Confining the equilibrium size of ¹A₁g in two electrons on eight charges 1/2 (regular octagon)

Two electrons move in the continuum around fixed point charges: X(1), X(2), X(3), X(4), X(5), X(6), X(7) and X(8) go round a regular octagon of side R. In atomic units Ĥ = h₁ + h₂ + 1/r₁₂ + C/R, with h = −∇²/2 − (1/2)/r_X(1) − (1/2)/r_X(2) − (1/2)/r_X(3) − (1/2)/r_X(4) − (1/2)/r_X(5) − (1/2)/r_X(6) − (1/2)/r_X(7) − (1/2)/r_X(8). Here C/R is the centres' exact repulsion, so C is 8·(1/4)/1 + 8·(1/4)/1.848 + 8·(1/4)/2.414 + 4·(1/4)/2.613 ≈ 4.29. The point group is D8h, with X(1) at (1.31, 0, 0)R and the others placed by symmetry. E(R) is the lowest level in ¹A₁g (totally symmetric). Where is its minimum, with the shape held fixed?

Bounds are rounded outwards (lower ones down, upper ones up), C is rounded down in the bound for small R, and each chord's constant term comes from its rounded slope. Gaps and the percentage come from the printed numbers, and the gaps are rounded up.

At each size, h is replaced by certified lower bounds on its levels, and 1/r₁₂ by the smaller (Q r₁₂ Q)⁻¹ on a set Q of orbital pairs. That is Bazley's lower bound on E, and it also gives a ρ below the next level. A normalized ψ of K correlated Gaussians gives the upper bound λ, with residual r = (Ĥ − λ)ψ. For a shift c that makes Ĥ + c positive, (Ĥ − E)(Ĥ − ρ)/(Ĥ + c) ≥ 0. This weighted form of Temple's inequality puts E within the gap μ(ρ + c)/(ρ − λ) of λ, for a certified μ ≥ ⟨r|(Ĥ + c)⁻¹|r⟩, rounded up far enough to cover the rounding of λ. An uncertified scan with a small basis locates the well and guides the choice of sizes. At R = 4.4, where ρ = −0.137 and c = 1.415:

K | λ | weighted gap
8 | −0.2487 | 0.00212·1.278/0.1117 ≤ 0.0243
16 | −0.24954 | 0.000368·1.278/0.11254 ≤ 0.00418
32 | −0.249681 | 6.14×10⁻⁵·1.278/0.112681 ≤ 0.000697
64 | −0.2497022 | 7.15×10⁻⁶·1.278/0.1127022 ≤ 0.0000811

The well's lowest upper bound is U = −0.2497022, at R = 4.4. Other sizes, each with its own c, can do with fewer Gaussians where they lie well above that:

R | Bazley | ρ | K | λ | weighted gap | best lower bound L | seconds
1.5 | −0.0083 | 0.605 | 8 | 0.00054 | 0.00216·1.793/0.60446 ≤ 0.00641 | −0.00587 | 15
3 | −0.2343 | −0.029 | 16 | −0.23223 | 0.000363·1.21/0.20323 ≤ 0.00217 | −0.2343 | 30
3.95 | −0.2494 | −0.115 | 64 | −0.2485967 | 6.99×10⁻⁶·1.249/0.1335967 ≤ 0.0000654 | −0.2486621 | 79
4.23 | −0.2502 | −0.128 | 64 | −0.2495565 | 6.87×10⁻⁶·1.267/0.1215565 ≤ 0.0000717 | −0.2496282 | 80
4.4 | −0.2505 | −0.137 | 64 | −0.2497022 | 7.15×10⁻⁶·1.278/0.1127022 ≤ 0.0000811 | −0.2497833 | 63
4.6 | −0.2521 | −0.146 | 64 | −0.2495548 | 7.54×10⁻⁶·1.311/0.1035548 ≤ 0.0000955 | −0.2496503 | 64
4.9 | −0.2498 | −0.153 | 64 | −0.248849 | 7.82×10⁻⁶·1.321/0.095849 ≤ 0.000108 | −0.248957 | 58
6 | −0.2444 | −0.177 | 32 | −0.24375 | 6.17×10⁻⁵·1.418/0.06675 ≤ 0.00132 | −0.2444 | 35
9 | −0.2339 | −0.234 | 32 | −0.2299 | no bound | −0.2339 | 33
15 | −0.2267 | −0.225 | 8 | −0.2254 | 0.00114·1.759/0.0004 ≤ 5.0132 | −0.2267 | 23

Scaling lengths by R turns R²Ĥ into a kinetic energy plus R times a fixed potential, so R²E is concave and lies above its chords. Between sizes a and b, R²(E − U) is therefore at least its own chord less |U|(R − a)(b − R). Give each size with L > U the reach w = R√((L − U)/|U|), rounded down. By Cauchy–Schwarz, E stays above U between two sizes whose reaches add up to more than the step between them:

R | L − U | w | w + next w, against the step
1.5 | 0.2438322 | 1.48 | 2.225 > 1.5
3 | 0.0154022 | 0.745 | 0.999 > 0.95
3.95 | 0.0010401 | 0.254 | 0.3268 > 0.28
4.23 | 0.0000740 | 0.0728 | —
4.4 | −0.0000811 | no reach | —
4.6 | 0.0000519 | 0.0663 | 0.3333 > 0.3
4.9 | 0.0007452 | 0.267 | 1.141 > 1.1
6 | 0.0053022 | 0.874 | 3.134 > 3
9 | 0.0158022 | 2.26 | 6.81 > 6
15 | 0.0230022 | 4.55 | —

For small R, uniting the centres and dropping the electrons' repulsion (1s², charge 4) gives E ≥ −16 + 4.2935/R, which is at least 5.46 up to R = 0.2. Its reach there is 0.956, and 2.436 > 1.3 joins it to R = 1.5. Over R ≤ 15, then, E is lowest between R = 4.23 and 4.6 (±4.2%), which proves a local minimum. The chords there, rounded down to R²E ≥ 4.7207955 − 2.1719546R and 4.9936998 − 2.2339783R, keep E above −0.249820 and −0.249848, so that minimum is in [−0.249848, −0.2497022]. Reaching R = 15 from there costs at least 0.0230022. Bazley's bounds alone first exceed U at R = 3.95 and 6, going outwards.